A four-state model of the occupation of 12σ in MgSe, bounded by hand

MgSe has a bond of 2.27 Å, with z pointing from Mg to Se. Take the Coulomb Hamiltonian Ĥ of 8 electrons (38 more are frozen) in 7 orbitals: 10σ² 11σ² 5π⁴ of Hartree–Fock (RHF) in cc-pVTZ, and the span of their 3 most occupied MP2 natural virtuals. A is the occupation of 12σ, the number of electrons in that orbital.

Keep only the RHF determinant Φ and the normalized parts 11σ 5π → 12σ 6π of ĤΦ, 11σ² → 12σ² of ĤΦ and 5π² → 6π² of ĤΦ. In that order, rounding defines a finite model. With rows separated by semicolons, the energy above Φ's, in 0.01 Eh, is
H = [0, 14, 9, 13; 14, 75, 12, 15; 9, 12, 39, 0; 13, 15, 0, 86],
and A = 0.1B, with
B = [0, 0, 0, 0; 0, 10, 0, 0; 0, 0, 20, 0; 0, 0, 0, 0].
Enclose ⟨B⟩ in the lowest eigenvector ψ of H, whose eigenvalue is E₀. Bounds are rounded outwards.

The bounds on s² and 2sΔ, and the second proof's energy U, are rounded up before they are used. Widths and the percentage come from the printed numbers.

Without its first row and column, H has Gershgorin discs that start at 75 − 12 − 15 = 48, 39 − 12 = 27 and 86 − 15 = 71. By interlacing, its second eigenvalue is at least β = 27. The discs of B give 0 ≤ B ≤ 20. A trial vector with mean energy U and variance σ² is within an angle of ψ whose sine s obeys s² ≤ σ²/(σ² + (β − U)²). If B has mean b and variance Δ² in it, splitting ψ along and across it gives b − 2sΔ − s²(b − 0) ≤ ⟨B⟩ ≤ b + 2sΔ + s²(20 − b).

Φ itself has U = b = 0, σ² = 14² + 9² + 13² = 446 and Δ² = 0. So s² ≤ 446/(446 + 27²) ≈ 0.380, 2sΔ ≤ 0, and ⟨B⟩ lies in [0.0, 7.6].

First-order perturbation theory gives (1, −14/75, −9/39, −13/86), and 20 times that rounds to v = (20, −4, −5, −3). Then v·v = 450, Hv = (−140, −125, −63, −58) and Bv = (0, −40, −100, 0), so U = −1811/450 ≈ −4.0244, σ² = 42558/450 − U² ≈ 78.377, b = 660/450 ≈ 1.467 and Δ² = 11600/450 − b² ≈ 23.63. So s² ≤ 78.377/(78.377 + 31.024²) ≈ 0.0753, 2sΔ ≤ 2.67, and ⟨B⟩ lies in [−1.4, 5.6].

Correcting each entry but the first by its residual over H_ii − U gives (20, −4 + 141.1/79, −5 + 83.1/43, −3 + 70.1/90), and 5 times that rounds to v = (100, −11, −15, −11). Then v·v = 10467, Hv = (−432, 230, 183, 189) and Bv = (0, −110, −300, 0), so U = −50554/10467 ≈ −4.82985, σ² = 308734/10467 − U² ≈ 6.1685, b = 5710/10467 ≈ 0.546 and Δ² = 102100/10467 − b² ≈ 9.457. So s² ≤ 6.1685/(6.1685 + 31.83²) ≈ 0.00606, 2sΔ ≤ 0.479, and ⟨B⟩ lies in [0.0, 1.2].

A second proof needs no gap. If H + λB − L is positive, its mean in ψ gives λ⟨B⟩ ≥ L − E₀ ≥ L − U, with U = −4.829 from the last v. Each L is just under the lowest eigenvalue of H + λB, found numerically, at the best of 12 round λ of each sign. For λ = 0.5 and L = −4.595 that matrix is [4.595, 14, 9, 13; 14, 84.595, 12, 15; 9, 12, 53.595, 0; 13, 15, 0, 90.595]. Eliminating from the last row up, exactly but shown rounded, leaves [2.7296, 11.8476, 9; 11.8476, 82.1114, 12; 9, 12, 53.595], then [1.2182, 9.8324; 9.8324, 79.4246], and finally 1.2182 − 9.8324²/79.4246 ≈ 0.001. All pivots are positive, so ⟨B⟩ ≥ (−4.595 + 4.829)/0.5 = 0.468.

For λ = −0.5 and L = −5.319 that matrix is [5.319, 14, 9, 13; 14, 75.319, 12, 15; 9, 12, 34.319, 0; 13, 15, 0, 91.319]. Eliminating from the last row up, exactly but shown rounded, leaves [3.4683, 11.8646, 9; 11.8646, 72.8551, 12; 9, 12, 34.319], then [1.1081, 8.7177; 8.7177, 68.6592], and finally 1.1081 − 8.7177²/68.6592 ≈ 0.001. All pivots are positive, so ⟨B⟩ ≤ (−5.319 + 4.829)/(−0.5) = 0.98.

The second proof's interval is 2.3 times narrower than the first proof's best. Together they put ⟨B⟩ in [0.468, 0.98], and this model's ⟨A⟩ in [0.0468, 0.098]. Diagonalization (uncertified) gives E₀ = −4.895, a second eigenvalue of 35.6 against β = 27, and ⟨B⟩ = 0.699, of whose size the width is 73%. With all ¹A₁ states of these orbitals, ⟨A⟩ would be 0.08; the bounds cover neither the truncation nor the rounding.